Concavity in a coupling for the spin-1/2 XXZ model on a graph of seven sites and ten bonds

The bonds ⟨ij⟩ are 1–2, 2–3, 2–4, 2–5, 2–6, 2–7, 3–7, 4–7, 5–7, 6–7. H = Σ J [Δ SᵢᶻSⱼᶻ − SᵢˣSⱼˣ − SᵢʸSⱼʸ], in the sector whose total Sᶻ is N below its maximum. Bound the lowest eigenvalue E(Δ) over the whole range given, and at its midpoint the ground-state mean O of dH/dΔ, which is Σ J SᵢᶻSⱼᶻ.
  (a) N = 3; J = 4; −3/2 ≤ Δ ≤ 5/2
  (b) N = 3; J = 8 on 2–7, 16 on 2–3, 2–4, 2–5, 2–6 and 4 elsewhere; 1 ≤ Δ ≤ 3
  (c) N = 3; J = 4; 0 ≤ Δ ≤ 2

Bounds are rounded outwards (lower ones down, upper ones up). Percentages come from the rounded numbers as printed.

(a) No off-diagonal element is positive, so by Perron–Frobenius some ground state is nonnegative and has every symmetry. Up to the site permutations (3 4 5 6) and (3 4), the amplitudes (with their weights) are ψ₁ on ↓↓↓↑↑↑↑ (4), ψ₂ on ↓↓↑↑↑↑↓ (1), ψ₃ on ↓↑↓↓↑↑↑ (6), ψ₄ on ↓↑↓↑↑↑↓ (4), ψ₅ on ↑↓↓↓↑↑↑ (6), ψ₆ on ↑↓↓↑↑↑↓ (4), ψ₇ on ↑↑↓↓↓↑↑ (4), ψ₈ on ↑↑↓↓↑↑↓ (6). The weight w counts the configurations that share an amplitude. H is symmetric for the squared norm Σ wψ², and ⟨H⟩ = Σ wψ(Hψ)/Σ wψ². On the amplitudes, H acts as
  (Hψ)₁ = −2ψ₂ − 6ψ₃ − 2ψ₄
  (Hψ)₂ = −8ψ₁ − 6Δψ₂ − 8ψ₄
  (Hψ)₃ = −4ψ₁ − 4ψ₄ − 2ψ₅
  (Hψ)₄ = −2ψ₁ − 2ψ₂ − 6ψ₃ − 2Δψ₄ − 2ψ₆
  (Hψ)₅ = −2ψ₃ − 2Δψ₅ − 4ψ₆ − 4ψ₇ − 2ψ₈
  (Hψ)₆ = −2ψ₄ − 6ψ₅ − 4Δψ₆ − 6ψ₈
  (Hψ)₇ = −6ψ₅ − 2Δψ₇ − 6ψ₈
  (Hψ)₈ = −2ψ₅ − 4ψ₆ − 4ψ₇

For any positive ψ, the lowest level is a weighted average of the entry-by-entry ratios Hψ/ψ, as the overlap of ψ with that nonnegative ground state shows. So the least ratio is a lower bound (Barta). Barta's bound at the two ends:
  at Δ = −3/2, ψ = (49, 41, 48, 44, 39, 37, 39, 41) gives Hψ = (−458, −375, −450, −410, −365, −346, −363, −382) and E ≥ −75/8 ≥ −9.38
  at Δ = 5/2, ψ = (8, 46, 5, 12, 6, 10, 5, 4) gives Hψ = (−146, −850, −92, −218, −108, −184, −85, −72) and E ≥ −425/23 ≥ −18.48
A minimum of linear functions is concave, so in between E lies above the chord through these bounds: E ≥ −12.7925 − 2.275Δ.

The trial state (5, 10, 5, 7, 8, 10, 8, 7) gives
  E ≤ [−1280 − 960 − 1920 − 2240 − 4608 − 4160 − 2880 − 3696 + (−600 − 392 − 768 − 1600 − 512)Δ]/(100 + 100 + 150 + 196 + 384 + 400 + 256 + 294) = (−21744 − 3872Δ)/1880,
so −13.930 ≤ E(1/2) ≤ −12.59. The midpoint's ground state is a trial state at both ends, so E(midpoint ± s) ≤ E(midpoint) ± sO. Thus (−18.48 + 12.59)/2 ≤ O ≤ (−12.59 + 9.38)/2, or −2.945 ≤ O ≤ −1.605. Numerically (uncertified) E(1/2) ≈ −12.600 and O ≈ −2.044, so the range is 66% of |O|.

(b) Now
  (Hψ)₁ = −7Δψ₁ − 2ψ₂ − 24ψ₃ − 4ψ₄
  (Hψ)₂ = −8ψ₁ − 17Δψ₂ − 32ψ₄
  (Hψ)₃ = −16ψ₁ + Δψ₃ − 4ψ₄ − 2ψ₅
  (Hψ)₄ = −4ψ₁ − 8ψ₂ − 6ψ₃ + 3Δψ₄ − 2ψ₆
  (Hψ)₅ = −2ψ₃ − 3Δψ₅ − 4ψ₆ − 16ψ₇ − 4ψ₈
  (Hψ)₆ = −2ψ₄ − 6ψ₅ − 9Δψ₆ − 24ψ₈
  (Hψ)₇ = −24ψ₅ − 7Δψ₇ − 6ψ₈
  (Hψ)₈ = −4ψ₅ − 16ψ₆ − 4ψ₇ − Δψ₈

Barta's bound at the two ends:
  at Δ = 1, ψ = (22, 54, 15, 20, 32, 41, 38, 30) gives Hψ = (−702, −1734, −481, −632, −1018, −1321, −1214, −966) and E ≥ −1321/41 ≥ −32.22
  at Δ = 3, ψ = (5, 44, 2, 6, 1, 2, 1, 1) gives Hψ = (−265, −2476, −100, −334, −41, −96, −51, −43) and E ≥ −619/11 ≥ −56.28
The chord gives E ≥ −20.19 − 12.03Δ.

The trial state (2, 10, 1, 2, 0, 0, 0, 0) gives
  E ≤ [−416 − 800 − 240 − 752 + (−112 − 1700 + 6 + 48)Δ]/(16 + 100 + 6 + 16) = (−2208 − 1758Δ)/138,
so −44.250 ≤ E(2) ≤ −41.47. The ends then give (−56.28 + 41.47) ≤ O ≤ (−41.47 + 32.22), or −14.810 ≤ O ≤ −9.250. Numerically E(2) ≈ −41.611 and O ≈ −13.120, so the range is 42% of |O|.

(c) Now
  (Hψ)₁ = −2ψ₂ − 6ψ₃ − 2ψ₄
  (Hψ)₂ = −8ψ₁ − 6Δψ₂ − 8ψ₄
  (Hψ)₃ = −4ψ₁ − 4ψ₄ − 2ψ₅
  (Hψ)₄ = −2ψ₁ − 2ψ₂ − 6ψ₃ − 2Δψ₄ − 2ψ₆
  (Hψ)₅ = −2ψ₃ − 2Δψ₅ − 4ψ₆ − 4ψ₇ − 2ψ₈
  (Hψ)₆ = −2ψ₄ − 6ψ₅ − 4Δψ₆ − 6ψ₈
  (Hψ)₇ = −6ψ₅ − 2Δψ₇ − 6ψ₈
  (Hψ)₈ = −2ψ₅ − 4ψ₆ − 4ψ₇

Barta's bound at the two ends:
  at Δ = 0, ψ = (28, 43, 28, 34, 38, 43, 37, 34) gives Hψ = (−322, −496, −324, −396, −444, −500, −432, −396) and E ≥ −222/19 ≥ −11.69
  at Δ = 2, ψ = (12, 53, 9, 18, 14, 21, 12, 10) gives Hψ = (−196, −876, −148, −298, −226, −348, −192, −160) and E ≥ −116/7 ≥ −16.58
The chord gives E ≥ −11.69 − 2.445Δ.

The trial state (5, 12, 5, 7, 8, 10, 7, 6) gives
  E ≤ [−1360 − 1152 − 1920 − 2352 − 4320 − 3920 − 2352 − 3024 + (−864 − 392 − 768 − 1600 − 392)Δ]/(100 + 144 + 150 + 196 + 384 + 400 + 196 + 216) = (−20400 − 4016Δ)/1786,
so −14.135 ≤ E(1) ≤ −13.67. The ends then give (−16.58 + 13.67) ≤ O ≤ (−13.67 + 11.69), or −2.910 ≤ O ≤ −1.980. Numerically E(1) ≈ −13.683 and O ≈ −2.297, so the range is 40% of |O|.